A ring of 24 squares around 1/6 of a flux quantum

· · · · A ·
B C D E F ·
G H I J K ·
L M ○ ○ N O
P Q R S T U
· · V W X ·

A flux f = 1/6 threads the hole ○, and the lettered unit squares are field-free, with Neumann walls. Bound the lowest eigenvalue λ₁ of the continuum magnetic Laplacian.

Bounds, including those on the difference between two levels, are rounded outwards (lower ones down, upper ones up). Gaps and that difference come from the printed bounds.

For an upper bound, let ψ have constant modulus, and let its phase change only across the strips from the hole to the outside: DI, EJ, LM, NO, RV and SW of length 2. They add like resistors, to Σ1/length = 3, so λ₁ ≤ (π/3)²/(24×3) ≤ 0.0153.

From below, split ψ into its means on the squares and a remainder, which costs at least π². That gives 1/λ₁ ≤ 1/a + 1/π², where a is the lowest level of the squares' graph Laplacian, with the phase π/3 on QR. Less 0.00637, that matrix has these Gaussian pivots:

square | neighbours | diagonal | pivot
A | F | 0.99363 | 0.994
B | C G | 1.99363 | 1.994
C | B D H | 2.99363 | 2.492
D | C E I | 2.99363 | 2.592
E | D F J | 2.99363 | 2.608
F | A E K | 2.99363 | 1.604
G | B H L | 2.99363 | 2.373
H | C G I M | 3.99363 | 2.873
I | D H J | 2.99363 | 2.006
J | E I K | 2.99363 | 1.767
K | F J N | 2.99363 | 1.392
L | G M P | 2.99363 | 2.400
M | H L Q | 2.99363 | 1.751
N | K O T | 2.99363 | 2.232
O | N U | 1.99363 | 1.546
P | L Q | 1.99363 | 1.399
Q | M P R | 2.99363 | 1.164
R | Q S V | 2.99363 | 2.134
S | R T W | 2.99363 | 2.525
T | N S U X | 3.99363 | 2.961
U | O T | 1.99363 | 0.755
V | R W | 1.99363 | 1.397
W | S V X | 2.99363 | 1.380
X | T W | 1.99363 | 6.6×10⁻⁵

All 24 are positive, so a > 0.00637 and λ₁ ≥ 0.00636. On Crouzeix–Raviart triangles of diameter h:

h | edges | Liu's bound | linear Ritz | gap/Ritz | time
1 | 159 | 0.00689 | 0.00863 | 20% | 20 ms
1/2 | 606 | 0.00736 | 0.00807 | 8.8% | 30 ms
1/4 | 2364 | 0.00756 | 0.00785 | 3.7% | 80 ms
1/8 | 9336 | 0.00765 | 0.00777 | 1.5% | 0.4 s

Given Liu's bound on a higher level, Lehmann–Goerisch with quartic elements encloses two.

f | graph bound | given | λ₁ | λ₂ | strips' bound
1/10 | 0.00229 | λ₃ ≥ 0.3 | 0.002782 to 0.002783 | 0.1989 to 0.1990 | π²/1800 ≤ 0.00549
1/6 | 0.00636 | λ₃ ≥ 0.323 | 0.007705 to 0.007707 | 0.1762 to 0.1763 | π²/648 ≤ 0.0153
1/5 | 0.00914 | λ₃ ≥ 0.335 | 0.01107 to 0.01108 | 0.1644 to 0.1645 | π²/450 ≤ 0.0220
3/10 | 0.0202 | λ₃ ≥ 0.368 | 0.02468 to 0.02469 | 0.1297 to 0.1298 | π²/200 ≤ 0.0494
2/5 | 0.0353 | λ₃ ≥ 0.393 | 0.04305 to 0.04306 | 0.09826 to 0.09827 | 2π²/225 ≤ 0.0878
9/20 | 0.0436 | λ₃ ≥ 0.4 | 0.05323 to 0.05324 | 0.08475 to 0.08476 | 9π²/800 ≤ 0.112
1/2 | 0.0486 | λ₃ ≥ 0.402 | 0.05970 to 0.05972 | 0.07715 to 0.07717 | π²/72 ≤ 0.138

At f = 1/2 they avoid crossing by 0.0174 to 0.0175, and the lower quartic state has these probabilities, in percent and uncertified:

   ·    ·    ·    ·  7.3    ·
 7.9  7.7  7.4  6.9  6.4    ·
 7.1  7.0  7.0  6.1  4.5    ·
 5.8  5.1    ○    ○  1.8  1.5
 4.7  3.1  0.8  0.1  0.4  0.9
   ·    ·  0.4 <0.1  0.1    ·